Stark shift of 3,4-difluorotoluene at 1 kV/cm

Treat 3,4-difluorotoluene (SMILES Cc1ccc(F)c(F)c1) as a rigid rotor with principal axes a, b and c, ignoring nuclear spin. Its calculated dipole (B3LYP/def2-SVPD) is 2.95 D along the a axis and 0.66 D along the b axis. With no angular momentum about the field, a state is a function of the field's direction n = (x, y, z) in the frame (a, b, c). In GHz, with its rounded rotational constants, a coupling of 0.5034 per D·kV/cm and L = −i n×∇ on the unit sphere,

H = 3.02 L_x² + 1.28 L_y² + 0.906 L_z² − 1.49x − 0.33y.

Bound its lowest eigenvalue E, and how well 1 kV/cm orients the dipole. All claims are about this model, not about experiment.

Bounds, including derived ones and any figure marked "at least", are rounded outwards (lower ones down, upper ones up), and the field term's minimum is rounded down. Gaps and percentages come from the printed bounds.

The field term alone gives E ≥ −1.52611. To use the kinetic energy, take Barta's bound E ≥ min Hψ/ψ with ψ = exp(k·n). The linear part of this local energy is (2.186k_x − 1.49)x + (3.926k_y − 0.33)y, when k_z = 0, and the rest is −3.02(n×k)_x² − 1.28(n×k)_y² − 0.906(n×k)_z². Cancelling the linear part, with k ≈ (0.682, 0.0841, 0), proves E ≥ −0.617. The better choice k = (0.52, 0.07, 0) has

Hψ/ψ ≈ −0.3533x − 0.0552y − 0.0044x² + 0.066xy − 0.245y² − 0.3609z².

Add 0.361(x² + y² + z² − 1), which is zero, and complete the squares:

0.3566(x + 0.09249y − 0.4954)² + 0.113(y − 0.09961)² + 9×10⁻⁵ z² − 0.4496.

Done in exact fractions, this gives E ≥ −0.450.

From above, k = (0.62, 0.08, 0) has |⟨n⟩| = coth 2|k| − 1/(2|k|) = 0.378921, with |k| = 0.625140, and energy (0.378921/0.625140)(1.093·0.62² + 1.963·0.08² − 1.49·0.62 − 0.33·0.08). Hence E ≤ −0.3136.

For a convergent ladder, keep the spherical harmonics up to J, and within the rest replace the field term by its minimum, about −1.52611. That lowers H and leaves only shell J + 1 coupled; higher shells lie above 0.906(J + 2)(J + 3) − 1.52611. At J = 0 the coupled levels solve E = −1.49²/[3(0.660 − E)] − 0.33²/[3(2.400 − E)], the rest of shell 1 lies at 2.774, and the bound is the least of all these.

J | lower | Ritz (upper) | gap/|E| | time
0 | −0.60 | 0 | 190% | 4 ms
1 | −0.319 | −0.305 | 4.4% | 5 ms
2 | −0.315569 | −0.315494 | 0.024% | 5 ms
3 | −0.31556009 | −0.31555993 | 5.1×10⁻⁵% | 6 ms
4 | −0.31556008 | −0.31556007 | 3.2×10⁻⁶% | 7 ms

So the exponentials miss E by 43% from below and 0.62% from above, and the ladder passes them at J = 1 and J = 2. Second-order perturbation theory, −(1.49²/2.186 + 0.33²/3.926)/3 = −0.3478, is too low by at least 0.032. Harmonic libration about the field, with quanta 1.663 and 2.038, gives half their sum less 1.52611, or 0.3244, too high by at least 0.63. Taken alone, the dipole along a gives [−0.30753, −0.30752] and the dipole along b gives [−0.0092310, −0.0092309]; their sum is too low by at least 0.0011.

E is concave in the field, and its slope against the relative field is −√(1.49² + 0.33²)⟨cos⟩, for the angle between dipole and field. At 0.99 and 1.01 kV/cm it is at least −0.309795 and −0.321367, against at most −0.31556 midway. So (−0.309795 + 0.31556)/0.01 ≤ √(1.49² + 0.33²)⟨cos⟩ ≤ (−0.31556 + 0.321367)/0.01, and for 3,4-difluorotoluene ⟨cos⟩ lies in [0.3777, 0.3806]. The last Ritz state has ⟨n⟩ = (0.378, 0.049, 0), uncertified, for a dipole along (0.976, 0.216, 0). The next eigenvalue of this H, 2.186 above E without a field, lies in [2.349970, 2.349971] by the last row's matrices, which is 2.66553 to 2.66554 above it.

Gaps and ratios use the printed bounds unless stated. Intermediate decimals and uncertified values are each rounded from full precision, but the libration estimate uses the printed ones. The comparisons with E use the table's best bounds, which are tighter than the worked exponentials'.